Delsarte–Yudin bounds for 43 particles on the sphere S² with the attractive–repulsive power law r² − 3r

N = 43 classical particles lie on the unit sphere in ℝ³, and r is the chord between two. The energy E sums r² − 3r over all 903 pairs, and E₀ is its minimum. Particles may coincide.

Bounds, including those on the energy's second difference in N, are rounded outwards (lower ones down, upper ones up). Gaps and the slack on the trial come from the printed bounds, and shares of the slack are rounded so that they add up.

Write r² − 3r as f(t), with t = x·y = 1 − r²/2. The zonal polynomials of S² are P₁ = t, P₂ = (3t² − 1)/2, P₃ = (5t³ − 3t)/2, P₄ = (35t⁴ − 30t² + 3)/8, P₅ = (63t⁵ − 70t³ + 15t)/8, … By the addition theorem, each structure factor S_k = 1 + (2/43) Σ_pairs P_k(t) is a sum of squares. For h = Σ c_k P_k,
E = 924.5 c₀ − 21.5 h(1) + Σ_pairs (f − h) + 21.5 Σ_(k≥1) c_k S_k,
so E₀ ≥ 924.5 c₀ − 21.5 h(1) if h ≤ f and c₁, c₂, … ≥ 0. Numerically f = −2.00 + 0.400 P₁ + 0.571 P₂ + 0.267 P₃ + 0.156 P₄ + 0.103 P₅ + 0.0727 P₆ + 0.0543 P₇ + 0.0421 P₈ + … No coefficient with 1 ≤ k ≤ 20 is below −10⁻⁵.

Linear programs find h, and interval arithmetic proves h ≤ f. The dual optimum (uncertified) gives a particle w partners at each contact point t, and its first negative S_k shows the least degree worth trying next.
degree | t (w) with w ≥ 0.01 | f(t) | lower bound | next S_k ≤ −0.002 (k ≤ 30) | seconds
1 | −0.024 (42) | −2.245 | −2028 | S₂ = −20 | 0.04
2 | −1 (10.5), 0.301 (31.5) | −2, −2.149 | −1907.2 | S₃ = −22 | 0.05
3 | −0.589 (20.9), 0.537 (21.1) | −2.17, −1.961 | −1864.8 | S₄ = −15 | 0.05
4 | −1 (4.6), −0.31 (21.4), 0.645 (15.9) | −2, −2.236, −1.818 | −1852.2 | S₅ = −15 | 0.04
5 | −0.782 (11.6), −0.031 (18.5), 0.725 (11.9) | −2.1, −2.246, −1.675 | −1845.83 | S₆ = −11 | 0.05
7 | −0.867 (7.2), −0.368 (13.4), 0.286 (13.5), 0.8 (7.8) | −2.063, −2.226, −2.157, −1.497 | −1841.978 | S₈ = −8.4 | 0.06
9 | −0.913 (4.7), −0.572 (9.6), −0.068 (11.5), 0.446 (10.1), 0.83 (6.1) | −2.042, −2.175, −2.249, −2.05, −1.409 | −1841.179 | S₁₀ = −4.4 | 0.09
12 | −0.97 (1.9), −0.79 (5.9), −0.435 (9.1), 0.023 (10.2), 0.481 (9.1), 0.834 (5.8) | −2.015, −2.096, −2.212, −2.24, −2.018, −1.397 | −1841.1034 | S₁₄ = −5.8 | 0.07
30 | −0.999 (1), …, 0.133 (0.83), 0.413 (4.9), 0.533 (4.7), 0.836 (5.7) | −2, …, −2.216, −2.077, −1.965, −1.39 | −1841.0907 | – | 0.1

The best of 300 descents has, numerically, the point group Cs, 26 kinds of site and the Delaunay coordinations 5 (×12), 6 (×31), with t from −1 to 0.860. Its S_k start 3×10⁻¹⁰, 1.7×10⁻⁶, 2.0×10⁻⁵, 4.3×10⁻⁵, 0.00041, 0.011, 0.012, 0.0097. Its verified energy gives −1841.0907 ≤ E₀ ≤ −1841.0320. Random positions average −1806.00, so the correlation energy (the amount that the upper bound saves) is 35.03. Relative to the correlation energy, the gap is 534% at degree 1, 189% at 2, 68% at 3, 32% at 4, 14% at 5, 2.7% at 7, 0.42% at 9, 0.20% at 12 and 0.17% at 30.

A short certificate is exactly
h = −2.00513 + 0.3855 P₁ + 0.5487 P₂ + 0.2375 P₃ + 0.1219 P₄ + 0.066 P₅ + 0.0351 P₆ + 0.0175 P₇ + 0.0074 P₈ + 0.0023 P₉,
with h ≤ f proved on 23 subintervals. It has h(1) = −0.58323 against f(1) = 0, so E₀ ≥ −1841.204. Its slack on the trial is 0.172. From unrounded values, the S_k supply 10.0% of that, including S₆ (5.1%) and S₇ (2.7%). The table shares out the rest, assigning the trial's pairs to the nearest local minimum of f − h.
t | P₁, P₂, P₃, P₄, P₅, P₆, P₇, P₈, P₉ | f | h | pairs | share of slack
−0.913 | −0.913, 0.75, −0.533, 0.289, −0.048, −0.16, 0.312, −0.395, 0.403 | −2.04205 | −2.04209 | 135 | 16.7%
−0.588 | −0.588, 0.019, 0.374, −0.399, 0.123, 0.2, −0.323, 0.182, 0.086 | −2.17040 | −2.17041 | 187 | 9.0%
−0.063 | −0.063, −0.494, 0.094, 0.36, −0.116, −0.287, 0.133, 0.235, −0.146 | −2.24824 | −2.24828 | 240 | 15.4%
0.449 | 0.449, −0.198, −0.447, −0.203, 0.194, 0.329, 0.108, −0.197, −0.263 | −2.04729 | −2.04730 | 214 | 22.2%
0.829 | 0.829, 0.531, 0.181, −0.136, −0.347, −0.415, −0.341, −0.167, 0.042 | −1.41242 | −1.41247 | 127 | 26.7%

The same h gives E₀ ≥ −1.002565N² + 0.291615N for every N.
N | lower | upper
41 | −1673.356 | −1673.217
42 | −1756.277 | −1756.126
43 | −1841.204 | −1841.0320
44 | −1928.135 | −1927.951
45 | −2017.072 | −2016.858
With the best bounds for 43, this puts E₀(44) − 2E₀(43) + E₀(42) between −2.35 and −1.89.